A bulk donor with uniaxial chiral spin–orbit coupling

In effective atomic units, H = ½p² + 0.6(σ_xp_x + σ_yp_y) + ½σ_zp_z − 1/r, with Pauli matrices σ. Enclose E, the lowest level with J_z = L_z + σ_z/2 = 5/2, in the 3D continuum.

Bounds are rounded outwards (lower ones down, upper ones up). Gaps and percentages come from the printed numbers.

Without the attraction, H₀ has the lowest band ½p² − √((0.6p_x)² + (0.6p_y)² + (½p_z)²). Its minimum is at |p| = 0.6, where the energy is E₀ = −0.6²/2 = −0.18.

Absorbing the coupling into a matrix gauge field costs at most (0.25 + 0.36 + 0.36)/2, so the diamagnetic inequality gives E ≥ −0.5 − 0.485 = −0.985. Giving 0.175p² to the attraction puts its lowest level in this sector, n = 3, at −(1/18)/0.35. Then the band of H₀ − 0.175p² starts at −0.6²/1.3 = −18/65. Together, E ≥ −0.4357. From above, the trial function r² e^(−λr) with nℓ, m, spin = 3d, 2, ↑ has ⟨H⟩ = 0.5λ² − (1/3)λ, and λ = 0.33 gives E ≤ −0.0555.

To prove E ≥ ε, show that H − ε has no negative eigenvalue. For a share t of the kinetic energy, write H − ε = [t(p² + λ²)/2 − 1/r] + W. The bracket is diagonal in the Sturmians, which are Coulomb functions with the common exponent λ and ⟨1/r⟩ = 1, here times i^ℓ. Its entries are tλn − 1, with n = radial nodes + ℓ + 1, so only the first few are negative. If W ≥ 0, then W ≥ WP(PWP)⁻¹PW for any projector P (Aronszajn), and with P on a few Sturmians that leaves a finite matrix. For one function φ, with w = ⟨s, Wφ⟩ on each Sturmian s, the determinant changes sign, so that one negative eigenvalue is lifted, if ⟨φ, Wφ⟩ + Σw²/(tλn − 1) < 0. Sturmians left out of a table have w = 0.

Take t = 0.322, λ = 0.9 and ε = −0.396. Then the band of H₀ − 0.161p² starts at −0.6²/1.356 = −30/113. That is at least ε + tλ²/2 = −0.26559, so W ≥ 0. For the single Sturmian φ with nℓ, m, spin = 3d, 2, ↑,
  Wφ = [1.8306/r − 0.009 + 0.6(σ_xp_x + σ_yp_y) + ½σ_zp_z]φ.
The table has each operator's element between s and φ at λ = 1. By scaling, w is their sum with the weights −0.009/0.9 = −0.01, 0.6 and 0.5, plus 1.8306 for s = φ.
s (nℓ, m, spin) | overlap | σ_xp_x + σ_yp_y | σ_zp_z | w | tλn − 1 | w²/(tλn − 1)
3d, 2, ↑ | 3 | 0 | 0 | 1.801 | −0.1306 | −24.84
4d, 2, ↑ | −√6/2 | 0 | 0 | 0.01225 | 0.1592 | 9.4e-4
4f, 3, ↓ | 0 | −3 | 0 | −1.800 | 0.1592 | 20.35
4f, 2, ↑ | 0 | 0 | √6/2 | 0.6124 | 0.1592 | 2.356
The last column and ⟨φ, Wφ⟩ = 1.801 add up to −0.33 < 0. That lifts the bracket's only negative entry, so E ≥ −0.396.

A mixture φ = Σ c·s does better, at t = 0.29, λ = 0.9 and ε = −0.385. Then the band of H₀ − 0.145p² starts at −0.6²/1.42 = −18/71. That covers ε + tλ²/2 = −0.26755. With ⟨X⟩ for ⟨s, Xφ⟩ at λ = 0.9,
  w = ⟨s, Wφ⟩ = 0.639·n·c − 0.02⟨1⟩ + 0.6⟨σ_xp_x + σ_yp_y⟩ + 0.5⟨σ_zp_z⟩.
s (nℓ, m, spin) | c | ⟨1⟩ | ⟨σ_xp_x + σ_yp_y⟩ | ⟨σ_zp_z⟩ | w | tλn − 1 | w²/(tλn − 1)
3d, 2, ↑ | 20 | 66.67 | −42.00 | −6.124 | 8.745 | −0.217 | −352.4
4d, 2, ↑ | 0 | −27.22 | 0 | 0 | 0.5444 | 0.044 | 6.736
4f, 3, ↓ | 14 | 62.22 | −60.00 | 0 | −1.460 | 0.044 | 48.45
4f, 2, ↑ | −5 | −22.2222 | 0 | 24.4949 | −0.08811 | 0.044 | 0.18
5d, 2, ↑ | 0 | 0 | 9.165 | 1.336 | 6.167 | 0.305 | 124.7
5f, 3, ↓ | 0 | −22.00 | 0 | 0 | 0.4400 | 0.305 | 0.63
5f, 2, ↑ | 0 | 7.857 | 0 | 0 | −0.1571 | 0.305 | 0.081
5g, 3, ↓ | 0 | 0 | 17.3205 | −19.7990 | 0.4928 | 0.305 | 0.80
5g, 2, ↑ | 0 | 0 | 10.583 | −9.2582 | 1.721 | 0.305 | 9.711
Here Σ cw = 154.9 and the last column sums to −161.1. Their total is negative, so E ≥ −0.385.

Now P takes all Sturmians with n ≤ N. The upper bound is Rayleigh–Ritz's in the same shells, with its own λ, and both are checked in interval arithmetic.
N | functions | λ | t | lower | upper | gap/binding | seconds, given λ
3 | 1 | 0.9 | 0.322 | −0.396 | −0.05 | 1.9 | 0.009
4 | 4 | 0.85 | 0.316 | −0.379 | −0.354 | 0.13 | 0.009
5 | 9 | 0.85 | 0.306 | −0.3701 | −0.3616 | 0.046 | 0.01
7 | 25 | 0.85 | 0.3 | −0.36692 | −0.36641 | 0.0027 | 0.009
9 | 49 | 0.85 | 0.3 | −0.366715 | −0.366687 | 1.5e-4 | 0.01
12 | 100 | 0.85 | 0.3 | −0.366704431 | −0.36670421 | 1.2e-6 | 0.02
16 | 196 | 0.85 | 0.3 | −0.36670433892 | −0.36670433854 | 2.0e-9 | 0.04
The binding energy obeys 0.18670433854 ≤ E₀ − E ≤ 0.18670433892, and relative gaps use its lower end. The earlier lower bounds fall short of the best upper one by 331% (diamagnetic inequality), 37% (shared kinetic energy), 16% (one-function projection) and 9.8% (mixture).

Perturbation theory from −1/18 adds −1.205 (ℓ = 3) at second order. Its total, −1.261, is below the best lower bound by 479% of the binding energy.

Keeping only the lowest angular momenta, at N = 9 and the same λ, with t searched afresh:
max ℓ | its weight in ψ at N = 16 (uncertified) | lower | upper
2 | 0.5231 | −0.396 | −0.05
3 | 0.4626 | −0.3695 | −0.3649
4 | 0.0097 | −0.36719 | −0.36583
5 | 0.0044 | −0.366740 | −0.366657
6 | 1.2e-4 | −0.366718 | −0.366677

The best Ritz function's moments (uncertified), with the first trial's in brackets, are ⟨1/r⟩ ≈ 0.245 (0.110), ⟨r⟩ ≈ 4.55 (10.6), ⟨σ_xp_x + σ_yp_y⟩ ≈ −0.754 (0), ⟨σ_zp_z⟩ ≈ −0.0721 (0) and ⟨σ_z⟩ ≈ 0.126 (1.00).

Other levels, bounded the same way:
sector | level | lower | upper | level − E ≥ | ≤
J_z = 1/2 | 1 | −0.86113 | −0.86111 | −0.49443 | −0.49440
J_z = 3/2 | 1 | −0.46930 | −0.46929 | −0.10260 | −0.10258

The sector's lowest level of H + g(σ_xp_x + σ_yp_y) is concave in g, and its slope is the mean ⟨σ_xp_x + σ_yp_y⟩. So the chords between lower bounds at ±g and E ≤ −0.36670433854 enclose that mean.
g | lower at g | lower at −g | mean ≥ | ≤
0.2 | −0.53825589250 | −0.24106836009 | −0.86 | −0.62
0.02 | −0.38200511343 | −0.35183868843 | −0.766 | −0.743
0.002 | −0.36821499916 | −0.36519802804 | −0.7554 | −0.7531